Critical couplings of the tail 1/r⁴ − 1/r⁵ outside a hard core in two dimensions, from Birman–Schwinger traces

In the continuum in two dimensions, H = −∇² − g v(r) (ħ = 1, mass ½), with v(r) = 1/r⁴ − 1/r⁵ outside a hard core at r = 1, where the wavefunction vanishes. Bound states with |m| = 1 appear at couplings g₁ < g₂ < …. Bound the first two from the sums Tₙ = Σⱼ gⱼ⁻ⁿ, then repeat for |m| = 2 and for |m| = 3.

Bounds are rounded outwards (lower ones down, upper ones up). Percentages come from the printed numbers.

At zero energy the decaying radial function is f/r, with f″ − f′/r = −g v f and f(∞) = 1. It fits the core when the Jost function D(g) = f(1) vanishes. In f = Σ(−g)ⁿfₙ, with f₀ = 1, the step from v fₙ to fₙ₊₁ turns r^(−p) into r^(2−p)/((p − 2)p). With D = Σ(−g)ⁿdₙ:

v f₀ = 1/r⁴ − 1/r⁵
f₁ = 1/(8r²) − 1/(15r³)
d₁ = 1/8 − 1/15 = 7/120 ≈ 0.05833333
v f₁ = 1/(8r⁶) − 23/(120r⁷) + 1/(15r⁸)
f₂ = 1/(192r⁴) − 23/(4200r⁵) + 1/(720r⁶)
d₂ = 1/192 − 23/4200 + 1/720 = 113/100800 ≈ 0.001121032
v f₂ = 1/(192r⁸) − 359/(33600r⁹) + 173/(25200r¹⁰) − 1/(720r¹¹)
f₃ = 1/(9216r⁶) − 359/(2116800r⁷) + 173/(2016000r⁸) − 1/(71280r⁹)
d₃ = 1/9216 − 359/2116800 + 173/2016000 − 1/71280 = 59771/5588352000 ≈ 0.00001069564
d₄ ≈ 6.093579×10⁻⁸, d₅ ≈ 2.306491×10⁻¹⁰, d₆ ≈ 6.219751×10⁻¹³

Decimals are shown rounded, and later steps use unrounded values. D is the determinant Π(1 − g/gⱼ) of a positive kernel, so T₁ = d₁, T₂ = d₁T₁ − 2d₂, and so on by Newton's identities:

T₂ = 49/14400 − 113/50400 = 13/11200 ≈ 0.001160714
T₃ = 13/192000 − 113/1728000 + 59771/1862784000 = 21361/620928000 ≈ 0.00003440173
T₄ ≈ 2.006768×10⁻⁶ − 1.301198×10⁻⁶ + 6.239123×10⁻⁷ − 2.437431×10⁻⁷ ≈ 1.085739×10⁻⁶
T₅ ≈ 3.478260×10⁻⁸, T₆ ≈ 1.118779×10⁻⁹

Positivity means Tₙ^(−1/n) < g₁ < Tₙ₋₁/Tₙ. By Bonferroni's inequalities, the first zero of D cut off at order n is a lower bound for odd n and an upper one for even n. A validated node count gives 31.04011 < g₁ < 31.04012, and brackets give each printed bound's relative error, from the middle of that interval.

n | Tₙ^(−1/n) | Tₙ₋₁/Tₙ | zero at order n
1 | 17.1 (45%) | none | 17.1 (45%)
2 | 29.3 (5.6%) | 50.3 (62%) | none
3 | 30.74 (0.97%) | 33.8 (8.9%) | 28.5 (8.2%)
4 | 30.979 (0.20%) | 31.69 (2.1%) | 31.55 (1.6%)
5 | 31.026 (0.045%) | 31.22 (0.58%) | 31.001 (0.13%)
6 | 31.0367 (0.011%) | 31.090 (0.16%) | 31.0427 (0.0083%)

Four traces also define a 2×2 Ritz problem, (T₁ − gT₂)(T₃ − gT₄) = (T₂ − gT₃)², or g² − 304.9252g + 8592.523 = 0. Its roots G₁ ≈ 31.416 and G₂ ≈ 273.51 give g₁ ≤ 31.42, 1.7 times closer than T₃/T₄, and g₂ ≤ 274. Taking G₂⁻⁴ ≈ 1.79×10⁻¹⁰ out of T₄ raises that trace's bound from 30.9790 to g₁ ≥ 30.9803, which removes 2.1% of its error. Taking G₁⁻² ≈ 0.0010132 out of T₂ gives g₂ ≥ 82, which is 22% below the node count's g₂ ≈ 105.53.

For |m| = 2, the divisor is (p − 2)(p + 2):
v f₀ = 1/r⁴ − 1/r⁵
f₁ = 1/(12r²) − 1/(21r³)
d₁ = 1/12 − 1/21 = 1/28 ≈ 0.03571429
v f₁ = 1/(12r⁶) − 11/(84r⁷) + 1/(21r⁸)
f₂ = 1/(384r⁴) − 11/(3780r⁵) + 1/(1260r⁶)
d₂ = 1/384 − 11/3780 + 1/1260 = 59/120960 ≈ 0.0004877646
v f₂ = 1/(384r⁸) − 667/(120960r⁹) + 1/(270r¹⁰) − 1/(1260r¹¹)
f₃ = 1/(23040r⁶) − 667/(9313920r⁷) + 1/(25920r⁸) − 1/(147420r⁹)
d₃ = 1/23040 − 667/9313920 + 1/25920 − 1/147420 = 193/53813760 ≈ 3.586443×10⁻⁶
d₄ ≈ 1.656478×10⁻⁸
T₂ = 1/784 − 59/60480 = 127/423360 ≈ 0.0002999811
T₃ = 127/11854080 − 59/3386880 + 193/17937920 = 229/56504448 ≈ 4.052778×10⁻⁶
T₄ ≈ 1.4474208×10⁻⁷ − 1.4632015×10⁻⁷ + 1.2808726×10⁻⁷ − 6.625912×10⁻⁸ ≈ 6.025007×10⁻⁸
Then g² − 567.6801g + 33206.61 = 0, so 63.83 ≤ g₁ ≤ 66.3 and, from T₃, 117 ≤ g₂ ≤ 502.

For |m| = 3, the divisor is (p − 2)(p + 4):
v f₀ = 1/r⁴ − 1/r⁵
f₁ = 1/(16r²) − 1/(27r³)
d₁ = 1/16 − 1/27 = 11/432 ≈ 0.02546296
v f₁ = 1/(16r⁶) − 43/(432r⁷) + 1/(27r⁸)
f₂ = 1/(640r⁴) − 43/(23760r⁵) + 1/(1944r⁶)
d₂ = 1/640 − 43/23760 + 1/1944 = 457/1710720 ≈ 0.0002671390
v f₂ = 1/(640r⁸) − 641/(190080r⁹) + 497/(213840r¹⁰) − 1/(1944r¹¹)
f₃ = 1/(46080r⁶) − 641/(17297280r⁷) + 71/(3421440r⁸) − 1/(262440r⁹)
d₃ = 1/46080 − 641/17297280 + 71/3421440 − 1/262440 = 10657/6725182464 ≈ 1.584641×10⁻⁶
d₄ ≈ 6.110900×10⁻⁹
T₂ = 121/186624 − 457/855360 = 1171/10264320 ≈ 0.0001140845
T₃ = 1171/403107840 − 457/67184640 + 10657/2241727488 ≈ 8.567029×10⁻⁷
T₄ ≈ 2.1814194×10⁻⁸ − 3.0476422×10⁻⁸ + 4.0349656×10⁻⁸ − 2.4443600×10⁻⁸ ≈ 7.243828×10⁻⁹
Then g² − 937.7519g + 95155.53 = 0, so 108.4 ≤ g₁ ≤ 115.8 and, from T₃, 167 ≤ g₂ ≤ 822.

In these two cases node counts give g₁ ≈ 64.255 and 109.95, and g₂ ≈ 162.14 and 231.31, so g₂/g₁ goes from 3.40 to 2.52 and 2.10. Bargmann's 1/T₁ now falls short of g₁ by 56% and 64%, and T₂^(−1/2) by 10% and 15%. These intervals don't order the second |m| = 1 level and the first |m| = 3 level, which the node count puts at g ≈ 105.53 and 109.95.